4-state Potts model on the kagome lattice, with J₁, J₃ and J₃′

The infinite kagome lattice consists of the integer points (x, y) with x and y not both even, with metric R² = x² + xy + y². Each site has one of 4 colours s, and H = Σ J δ(sᵢ, sⱼ), counting each pair once, with couplings labelled by symmetry class.

class | R² | example | pairs per site
1 | 1 | (1,0) to (0,1) | 2
3 | 4 | (0,1) to (2,1), a site at its midpoint | 2
3′ | 4 | (−1,0) to (1,0), no site at its midpoint | 1

Bound the ground-state energy per site, E₀, for (J₁, J₃, J₃′) = (−5, 1, 1), (−6, 1, 5), (4, 1, −1), (6, 1, −3) and (3, 3, −2).

With spatial averages P = ⟨δ(sᵢ, sⱼ)⟩, the energy per site is E = 2J₁P₁ + 2J₃P₃ + J₃′P₃′. An inequality that holds in every state of a small cluster can be averaged over all the cluster's symmetry images. That makes it a linear constraint on these moments in any configuration, periodic or not. Below, a, b, c, … are the values on a cluster's sites, in order, and brackets give the classes of their pairs. Each step adds a constraint that the last optimum violates, and minimizes E again. The steps were picked from a wider search, with the final certificate known.

For (−5, 1, 1), E = −10P₁ + 2P₃ + P₃′. Term by term, E ≥ −10 at the moments (P₁, P₃, P₃′) = (1, 0, 0).
On the straight row a (0,1), b (1,1), c (2,1) [ab, bc in class 1; ac in 3], weights 1, −1, 1 give ⟨Σ N²⟩ = 3 − 4P₁ + 2P₃ ≥ 1, or L₁ = 1 − 2P₁ + P₃ ≥ 0. Here N is the total weight of the sites of one colour, and 4 integers with a given sum have the least Σ N² when as equal as possible. It was −1 at the last optimum; now linear programming gives E ≥ −8 at (1, 1, 0).
On the equilateral triangle a (1,0), b (3,0), c (1,2) [ac, bc in 3; ab in 3′], weights 1, 1, −1 give ⟨Σ N²⟩ = 3 − 4P₃ + 2P₃′ ≥ 1, or L₂ = 1 − 2P₃ + P₃′ ≥ 0. It was −1; now E ≥ −7 at (1, 1, 1).
The certificate is E + 7 = 4L₁ + L₂ + 2(1 − P₁), in which no term is negative. From above, a search of periodic cells suggests colour 1 everywhere. Per cell 6 of 6, 6 of 6 and 3 of 3 pairs are alike, which matches the optimum, so E₀ = −7.
Relative to the ordering energy (a uniformly random configuration’s energy minus this one’s), −7/4 + 7 = 21/4, the gap went 57%, 19%, 0, and dropping one constraint reopens it to 57% (L₁) or 19% (L₂). For general couplings the multipliers are 2J₃ + 2J₃′ on L₁, J₃′ on L₂ and −2J₁ − 4J₃ − 4J₃′ on (1 − P₁). Varying J₃′ alone, the proof holds for 0 ≤ J₃′ ≤ 3/2.

For (−6, 1, 5), E = −12P₁ + 2P₃ + 5P₃′. With L₁ and L₂, E ≥ −8 at (3/4, 1/2, 0).
On a (−1,0), b (−1,1), c (0,1), d (1,0) [ab, bc, cd in 1; da in 3′], one of a = b, b = c, c = d, d ≠ a must fail. Their failure rates obey 3(1 − P₁) + (P₃′) ≥ 1, or L₃ = 2 − 3P₁ + P₃′ ≥ 0. It was −1/4; now E ≥ −22/3 at (2/3, 1/3, 0).
On (1,0), (−1,1), (0,1) [ac, bc in 1; ab in a further class 2, with R² = 3], weights 1, 1, −1 give ⟨Σ N²⟩ = 3 − 4P₁ + 2P₂ ≥ 1, or 1 − 2P₁ + P₂ ≥ 0. On a (3,0), b (0,1), c (1,1), d (1,3) [bc in 1; ac in 2; cd in 3; ab, ad, bd in a further class 4, with R² = 7], weights 1, 1, −1, 1 give ⟨Σ N²⟩ = 4 − 2P₁ − 2P₃ − 2P₂ + 6P₄ ≥ 1+1, or 1 − P₁ − P₃ − P₂ + 3P₄ ≥ 0. On a (0,−1), b (−1,0), c (1,0), d (−2,1), e (0,1) [ab, bd, ce in 1; ac, be in 2; ad, de in 3; ae, bc in 3′; cd in 4], weights 1, −1, −1, 1, 1 give ⟨Σ N²⟩ = 5 − 6P₁ + 4P₃ + 4P₃′ − 4P₂ − 2P₄ ≥ 1, or 2 − 3P₁ + 2P₃ + 2P₃′ − 2P₂ − P₄ ≥ 0. Adding these three with weights 7, 1 and 3 cancels P₂ and P₄ and leaves L₄ = 14 − 24P₁ + 5P₃ + 6P₃′ ≥ 0. It was −1/3; now E ≥ −36/5 at (2/3, 2/5, 0).
The certificate is E + 36/5 = (4/5)L₃ + (2/5)L₄ + (9/5)P₃′. Take colour 1 at (2,−1), (1,0), (−1,1), (0,1), (1,1), (−1,2); colour 2 at (3,0), (2,1), (3,1), (1,2), (−1,3), (0,3); otherwise colour 3, with periods (4,−4), (2,4) (18-site cell). Per cell 24 of 36, 15 of 36 and 0 of 18 pairs are alike, and the moments are (2/3, 5/12, 0), so −36/5 ≤ E₀ ≤ −43/6. The gap, (2/5)·(1/12) = 1/30, comes from L₄ = 1/12. The search did not close it.
Relative to the ordering energy, −5/4 + 43/6 = 71/12, the gap went 14%, 2.8%, 0.56%, and dropping one constraint widens it to 1.4% (L₃) or 2.8% (L₄). The simpler choice of colour 1 at (3,0), (0,1), (1,3); colour 2 at (1,1), (2,1), (1,2); otherwise colour 3, with periods (2,2), (−2,4) (9-site √3×√3 cell) has moments (1/2, 0, 0), so the certificate's nonzero terms are L₃ = 1/2 and L₄ = 2, and it lies (4/5)·(1/2) + (2/5)·2 = 6/5 above the lower bound.

For (4, 1, −1), E = 8P₁ + 2P₃ − P₃′. With L₁ to L₄, E ≥ −1 at (0, 0, 1).
On a (2,−1), b (1,0), c (3,0), d (0,1), e (1,1), f (1,2) [ab, bd, be, de, ef in 1; ac, ae, ce, df in 2; ad, bf, cf in 3; bc in 3′; af, cd in 4], weights 1, 2, −1, 1, 1, 1 give ⟨Σ N²⟩ = 9 + 16P₁ + 4P₃ − 4P₃′ ≥ 4+1+1+1, or L₅ = 1 + 8P₁ + 2P₃ − 2P₃′ ≥ 0. It was −1; now E ≥ −1/2 at (0, 0, 1/2).
On a (0,−1), b (−1,0), c (1,0), d (0,1), e (1,1) [ab, cd, ce, de in 1; ac, bd in 2; ad, bc in 3′; ae, be in 4], weights −1, −1, 1, 1, 1 give ⟨Σ N²⟩ = 5 + 8P₁ − 4P₃′ − 4P₂ − 4P₄ ≥ 1, or 1 + 2P₁ − P₃′ − P₂ − P₄ ≥ 0. On a (2,−1), b (1,0), c (−1,1), d (0,1), e (1,1), f (1,2) [ab, bd, be, cd, de, ef in 1; ae, bc, df in 2; ad, bf, ce in 3; ac, af, cf in 4], unit weights give ⟨Σ N²⟩ = 6 + 12P₁ + 6P₃ + 6P₂ + 6P₄ ≥ 4+4+1+1, or −2 + 6P₁ + 3P₃ + 3P₂ + 3P₄ ≥ 0. Adding these two with weights 3 and 1 cancels P₂ and P₄ and leaves L₆ = 1 + 12P₁ + 3P₃ − 3P₃′ ≥ 0. It was −1/2; now E ≥ −1/3 at (0, 0, 1/3).
The certificate is E + 1/3 = (1/3)L₆ + 4P₁ + P₃. Take colour 1 at (0,−1), (3,−1), (0,1), (1,2), (3,2), (−1,3); colour 2 at (4,−1), (−1,0), (1,0), (3,1), (1,3), (4,3); colour 3 at (1,−1), (−1,1), (2,1), (2,3), (−1,4), (3,4); otherwise colour 4, with periods (6,0), (0,6) (27-site 3×3 cell). Per cell 0 of 54, 0 of 54 and 9 of 27 pairs are alike, which matches the optimum, so E₀ = −1/3.
Relative to the ordering energy, 9/4 + 1/3 = 31/12, the gap went 26%, 6.5%, 0, and dropping one constraint reopens it to 6.5% (L₆). As P₃′ = 1/3 − (1/3)L₆ + 4P₁ + P₃, any configuration within ε of E₀ has 1/3 − ε ≤ P₃′ ≤ 1/3 + ε.

For (6, 1, −3), E = 12P₁ + 2P₃ − 3P₃′. With L₁ to L₆, E ≥ −5/3 at (0, 2/3, 1).
The certificate is E + 5/3 = (2/3)L₆ + 4P₁ + (1 − P₃′). Take colour 1 at (1,0); colour 2 at (1,2); colour 3 at (1,1), (1,3); otherwise colour 4, with periods (2,0), (−2,4) (6-site cell). Per cell 0 of 12, 8 of 12 and 6 of 6 pairs are alike, which matches the optimum, so E₀ = −5/3.
Relative to the ordering energy, 11/4 + 5/3 = 53/12, dropping one constraint reopens the gap to 7.5% (L₆). For general couplings the multipliers are 2J₃/3 on L₆, 2J₁ − 8J₃ on P₁ and −2J₃ − J₃′ on (1 − P₃′). Varying J₃′ alone, the proof holds for J₃′ ≤ −2.

For (3, 3, −2), E = 6P₁ + 6P₃ − 2P₃′. With L₁ to L₆, E ≥ −1 at (1/6, 0, 1).
The certificate is E + 1 = (1/2)L₆ + (9/2)P₃ + (1/2)(1 − P₃′). Take colour 1 at (0,1), (0,3); colour 2 at (2,1), (2,3); colour 3 at (1,0), (3,0), (3,1), (1,3); otherwise colour 4, with periods (4,0), (0,4) (12-site 2×2 cell). Per cell 4 of 24, 0 of 24 and 12 of 12 pairs are alike, which matches the optimum, so E₀ = −1.
Relative to the ordering energy, 5/2 + 1 = 7/2, dropping one constraint reopens the gap to 7.1% (L₆). The simpler choice of colour 1 where 2x + y ≡ 0 mod 6; colour 2 for 3; colour 3 for 2, 5; otherwise colour 4 (9-site √3×√3 cell) has moments (0, 0, 0), so the certificate's nonzero terms are L₆ = 1 and 1 − P₃′ = 1, and it lies (1/2)·1 + (1/2)·1 = 1 above the lower bound.

The searches whose results were kept took 0.2 s.